Quenched free energy of a disordered three-leg Ising ladder

Ising spins ± sit on an infinite three-leg ladder. A step adds a row of three, with weight x for each equal pair along a leg, u if its first two spins are equal and v if its last two are. Steps are independently of type A with (x, u) = (3, 3) or B with (x, u) = (2, 2), equally likely, and v = 1 throughout. Bound γ = lim ⟨ln Z⟩/N = −βf per step.

Bounds are rounded outwards (lower ones down, upper ones up), as are the least and greatest ratios below. Gaps come from the printed numbers.

The state is the last row up to reversal of all spins, +++, ++−, +−− or +−+. From the old state (row) to the new (column), the transfer matrices are A = [84 36 12 12; 36 84 12 12; 36 36 28 12; 36 36 12 28] and B = [18 12 6 6; 12 18 6 6; 12 12 9 6; 12 12 6 9].

By Jensen, averaging Z itself bounds γ from above: (1/2)A + (1/2)B = [102 48 18 18; 48 102 18 18; 48 48 37 18; 48 48 18 37]/2 has the characteristic polynomial 4λ⁴ − 556λ³ + 20785λ² − 280146λ + 1229661 and top eigenvalue (205 + √22849)/4 ≈ 89.0397, so γ ≤ 4.4891. Multiplying each type's matrix by some c > 0 only adds ⟨ln c⟩ to γ, but can improve this annealed bound (Morita). Annealing shifts the types' frequencies to 0.772 and 0.228, and c = (1, 3) counters that. It gives [138 72 30 30; 72 138 30 30; 72 72 55 30; 72 72 30 55]/2, with eigenvalue (295 + √50185)/4 ≈ 129.7550, and subtracting (1/2) ln 3 leaves γ ≤ 4.3164. Such weights on runs of 2, 3 and 4 steps give 4.3147738, 4.3147736 and 4.3147736. From below, ln Z is convex in the entries' logarithms, so each entry may be replaced by its geometric mean: [38.8844 20.7846 8.48528 8.48528; 20.7846 38.8844 8.48528 8.48528; 20.7846 20.7846 15.8745 8.48528; 20.7846 20.7846 8.48528 15.8745] has eigenvalue 73.9070, and γ ≥ 4.3028.

End the product of matrices with the column e = (4, 4, 3, 3), which doesn't change γ. A step M after the k steps W multiplies Z by a weighted mean of the ratios of WMe's components to We's, whatever came earlier. So the mean logarithms of the least and greatest ratio bound γ.
k = 0: Ae = (552, 552, 408, 408): 136 to 138; Be = (156, 156, 141, 141): 39 to 47. So (1/2) ln 136 + (1/2) ln 39 ≤ γ ≤ (1/2) ln 138 + (1/2) ln 47, or 4.288 ≤ γ ≤ 4.389.
k = 1: AAe = (76032, 76032, 56064, 56064): 2336/17 to 3168/23; ABe = (22104, 22104, 16872, 16872): 921/23 to 703/17; BAe = (21456, 21456, 19368, 19368): 6456/47 to 1788/13; BBe = (6372, 6372, 5859, 5859): 531/13 to 1953/47. So (1/4) ln(2336/17) + (1/4) ln(921/23) + (1/4) ln(6456/47) + (1/4) ln(531/13) ≤ γ ≤ (1/4) ln(3168/23) + (1/4) ln(703/17) + (1/4) ln(1788/13) + (1/4) ln(1953/47), or 4.311 ≤ γ ≤ 4.325.
k = 2: AAAe = (10469376, 10469376, 7716864, 7716864): 137.643 to 4544/33; AABe = (3057408, 3057408, 2266368, 2266368): 1327/33 to 2951/73; ABAe = (3039552, 3039552, 2319552, 2319552): 137.479 to 137.512; ABBe = (905256, 905256, 693144, 693144): 40.954 to 41.083; BAAe = (2953728, 2953728, 2665728, 2665728): 137.635 to 137.665; BABe = (865584, 865584, 783576, 783576): 40.342 to 40.458; BBAe = (876096, 876096, 805464, 805464): 137.474 to 8112/59; BBBe = (261468, 261468, 240813, 240813): 2421/59 to 41.102. The unrounded ratios give 4.3143 ≤ γ ≤ 4.3161.

Gaps are relative to the plain annealed bound's excess over the last row's midpoint, 0.174.
k | sequences | γ ≥ | γ ≤ | gap | time
2 | 8 | 4.3143 | 4.3161 | 1.0% | <0.01 s
3 | 16 | 4.31471 | 4.31495 | 0.14% | <0.01 s
4 | 32 | 4.314765 | 4.314796 | 0.018% | <0.01 s
5 | 64 | 4.3147725 | 4.3147764 | 0.0022% | <0.01 s
6 | 128 | 4.31477342 | 4.31477393 | 0.00029% | <0.01 s

The periodic chain AB = [2232 1944 900 900; 1944 2232 900 900; 1560 1560 756 708; 1560 1560 708 756] grows at 4.3108 per step, below γ. Long pure stretches, with eigenvalues 80 + 16√13 and (45 + 9√17)/2, give 4.3199, above γ.